Hydrogen in an octant of a ball: Temple and Lehmann bounds

In atomic units, H = −½∇² − 1/r acts in the 3D continuum region r < 3, 0 < θ < π/2, 0 < φ < π/2, with ψ = 0 at r = 3 and ψ = 0 on the flat part of the boundary. Enclose E, the second level with the angular factor sin²θ cos θ sin 2φ. Levels are counted within that sector.

Bounds, including intermediate ones, are rounded outwards (lower ones down, upper ones up). Gaps and percentages come from the printed numbers.

If E < ρ ≤ E₃, the third level, then (H − E)(H − ρ) ≥ 0. That gives Temple's E ≥ ⟨H⟩ − variance/(ρ − ⟨H⟩) whenever ⟨H⟩ < ρ. Removing the wall at r = 3 lowers every level, to the Coulomb level n = 3 + 3 = 6, so E₃ ≥ −1²/(2·6²) ≥ −0.01389. A share 0.055 of the kinetic energy holds −1/r above its level n = 4, −0.03125/0.055. The other 0.945 sees the empty cavity, whose third level exceeds 10.42, so E₃ ≥ 0.945·10.42 − 0.03125/0.055 ≥ 9.278. The tangent 1/r ≤ (27/32)/r² + 8/27 turns the empty cavity's Bessel order 7/2 into 13/4. That function's third positive zero exceeds 13.357, so E₃ ≥ 13.357²/18 − 8/27 ≥ 9.615. Rounding down, take ρ = 9.6.

The angular factor is an eigenfunction of the angular Laplacian with eigenvalue −12. Put r = 3x and write the radial function as r³ f(x). On 0 < x < 1,
  Hf = [−x f″ − 8f′ − 6f]/(18x).
The measure is x⁸ dx, and f needs f(1) = 0. The first three basis functions are
  f₁ = 1 − x,  Hf₁ = (1/9)/x + 1/3
  f₂ = x − x²,  Hf₂ = −(4/9)/x + 2/3 + (1/3)x
  f₃ = x² − x³,  Hf₃ = −1 + (4/3)x + (1/3)x²
i, j | ⟨fᵢ, fⱼ⟩ | ⟨fᵢ, Hfⱼ⟩ | ⟨Hfᵢ, Hfⱼ⟩
1, 1 | 1/495 | 17/3240 | 53/2268
1, 2 | 1/660 | 19/4455 | 803/34020
2, 2 | 1/858 | 13/3564 | 2353/93555
1, 3 | 1/858 | 7/1980 | 2543/106920
2, 3 | 1/1092 | 9/2860 | 1403/53460
3, 3 | 1/1365 | 101/36036 | 542/19305

The 2×2 secular equation 54ε² − 514ε + 871 = 0 has roots 2.2057 and 7.3129 (rounded up), so E ≤ 7.3129. Lehmann's vector, which maximizes the Temple bound, is near
  f = 3f₁ − 2f₂ = 3 − 5x + 2x²,
  Hf = (11/9)/x − 1/3 − (2/3)x,
with ⟨H⟩ = 4927/2160 ≈ 2.2810 and variance 0.7335. Subtracting 0.7335/7.319 ≈ 0.1002 gives E ≥ 2.180.
The 3×3 secular equation 648ε³ − 14703ε² + 82264ε − 116844 = 0 has roots 2.2047, 5.4340 and 15.052 (rounded up), so E ≤ 5.4340. Lehmann's vector is near
  f = 19f₁ − 45f₂ + 25f₃ = 19 − 64x + 70x² − 25x³,
  Hf = (199/9)/x − 146/3 + (55/3)x + (25/3)x²,
with ⟨H⟩ = 56617/10332 ≈ 5.4798 and variance 0.6548. Subtracting 0.6548/4.120 ≈ 0.1589 gives E ≥ 5.320.

More polynomials close the gap, which is given relative to Δ = E₃ − E ≈ 4.31:
functions | Ritz upper | Temple with Ritz's vector | Lehmann lower | gap/Δ | seconds
2 | 7.4 | −15.6 | 2.2 | 1.2 | 0.003
3 | 5.44 | 4.99 | 5.32 | 0.028 | 0.003
4 | 5.428 | 5.213 | 5.361 | 0.016 | 0.004
5 | 5.4056 | 5.3885 | 5.4031 | 5.8e-4 | 0.005
7 | 5.405037 | 5.404882 | 5.405001 | 8.4e-6 | 0.008
9 | 5.40503338 | 5.40503286 | 5.40503324 | 3.2e-8 | 0.01

The lower bound that each floor gives, with three functions (the last is min Hψ/ψ for a polynomial with two nodes):
floor | ρ | Lehmann
free atom | −0.01389 | no bound
shared kinetic energy | 9.278 | 5.309
inverse-square tangent | 9.615 | 5.323
local energy | 9.71 | 5.326
At ρ = 9.6, raising the lower bound from 5.32 to 5.40503324 closes 71% of the 3-function gap.

Local-energy bounds on the same level as the outer wall moves:
outer wall's r | lower | upper
2.1 | 11.4142 | 11.4143
2.7 | 6.7503 | 6.7504
3 | 5.4050 | 5.4051
3.9 | 3.0866 | 3.0867